Ground-state energy of a 1:2:1 mixture of vortices with Z = 1, 3 and 6 in 2 dimensions

Classical vortices of the species P, Q and R, with charges Z = 1, 3 and 6, fill a plane in the proportions 1:2:1. The pair energy is −Z_i Z_j ln r. A rigid background of charge density −1 neutralizes them, so a formula unit takes the area 13. Bound E₀, the infimum of the energy per formula unit PQ₂R over all periodic arrangements, with any cell.

Bounds are rounded outwards (lower ones down, upper ones up). Gaps and other differences come from the printed bounds.

Spread each charge over a disc of radius a. That can only lower the repulsions, and the smeared system's field energy is nonnegative. Undoing the self-energy and the change in the background's attraction leaves (Z²/2)(ln a − 1/4) − πZa²/4 per particle (Onsager, Lieb and Narnhofer). With one radius for all, the best area is ΣZ²/ΣZ = 55/13, so a = 1.160 and E₀ ≥ −16.54 (bounds use the unrounded a). It's better to let each cover just the background that it neutralizes, which gives Z²(½ ln a − 3/8):
species | a | bound per particle | number
P | 0.56419 | −0.661183 | 1
Q | 0.97721 | −3.478765 | 2
R | 1.3820 | −7.676734 | 1
The sum is E₀ ≥ −15.2955.

Neutral crystals can coexist as thick slabs, and their energies add. The table gives Ewald energies per particle. It has the pure crystals and the best compounds tried (overall or for this composition), whose free parameters are tuned within a range.
formula | structure type | if unmixed | change | value, at most
P | triangular | – | – | −0.660558
Q | triangular | – | – | −3.473150
R | triangular | – | – | −7.654278
PR | checkerboard | −4.157418 | −0.0049 | −4.162315
PR₂ | snub square | −5.323038 | −0.0032 | −5.326230
PR₂ | double rows (b/a = 3.73) | −5.323038 | −0.0030 | −5.326028
P₂Q | double rows (b/a = 2.75) | −1.598089 | −0.00034 | −1.598432
The lowest combination with the right composition is 2 Q + PR, with E ≤ −15.27093. Here PR is p4mm with a = 2.646, P at (0, 0), R at (1/2, 1/2). This state is 0.02457 above the better smearing bound. Overlaps account (from unrounded values) for 1.6% (P–R), 5.8% (Q–Q) and 5.2% (R–R), and field energy for the rest.

More generally, replace each pair energy by a smooth h_ij(r) that is no larger. If the matrix of Fourier transforms ĥ_ij(k) is positive semidefinite, the sum of h over all pairs and self-pairs is a sum of squares over k, so keeping k = 0 alone gives E₀ ≥ [Σ n_i n_j ∫(h_ij − v_ij)/13 − Σ n_i h_ii(0)]/2, where n = 1, 2, 1 and v_ij is the true pair energy. A semidefinite program takes h_ij as a Gaussian-smoothed pair energy plus a polynomial in r² times a Gaussian, and interval arithmetic verifies it. Its dual is the relaxed optimum, a set of neighbour shells (uncertified, and counted only above 0.02 neighbours) that no crystal need have. The uniform discs aren't among these functions, which is why a low degree can do worse. The table has the nearest shell of the pairs with R. Gaps are relative to ΣZ² = 55, the coupling of a formula unit.
method | R around P | R around Q | R around R | lower bound | gap | seconds (per Gaussian width)
one radius | – | – | – | −16.54 | 2.3% | –
own radii | – | – | – | −15.2955 | 0.045% | –
degree 3 | 1.1 at 1.93 | 1.08 at 2.34 | 4.72 at 2.71 | −15.461 | 0.35% | 0.9
degree 7 | 1.66 at 1.87 | 2.05 at 2.27 | 2.11 at 2.67 | −15.2890 | 0.033% | 2.5
degree 15 | 1.88 at 1.86 | 2.12 at 2.27 | 1.78 at 2.67 | −15.27600 | 0.0092% | 6.1
degree 25 | 1.9 at 1.86 | 1.98 at 2.27 | 1.98 at 2.67 | −15.27542 | 0.0082% | 10
So −15.27542 ≤ E₀ ≤ −15.27093. For comparison, Q has 6 Q around Q at 1.86; PR has 4 P around P at 2.65, 4 R around P at 1.87 and 4 R around R at 2.65.

Do the species mix? For one species with Z = 1 at density 1, the same method proves an energy ε of at least −0.66055872 per particle. By scaling, a fully separated state, whatever its crystals, has E ≥ Σ n Z²(ε + ¼ ln Z) ≥ −15.26114, and the pure crystals above give E ≤ −15.26113. The combination above is lower, so mixing saves between 0.00979 and 0.01429 per formula unit.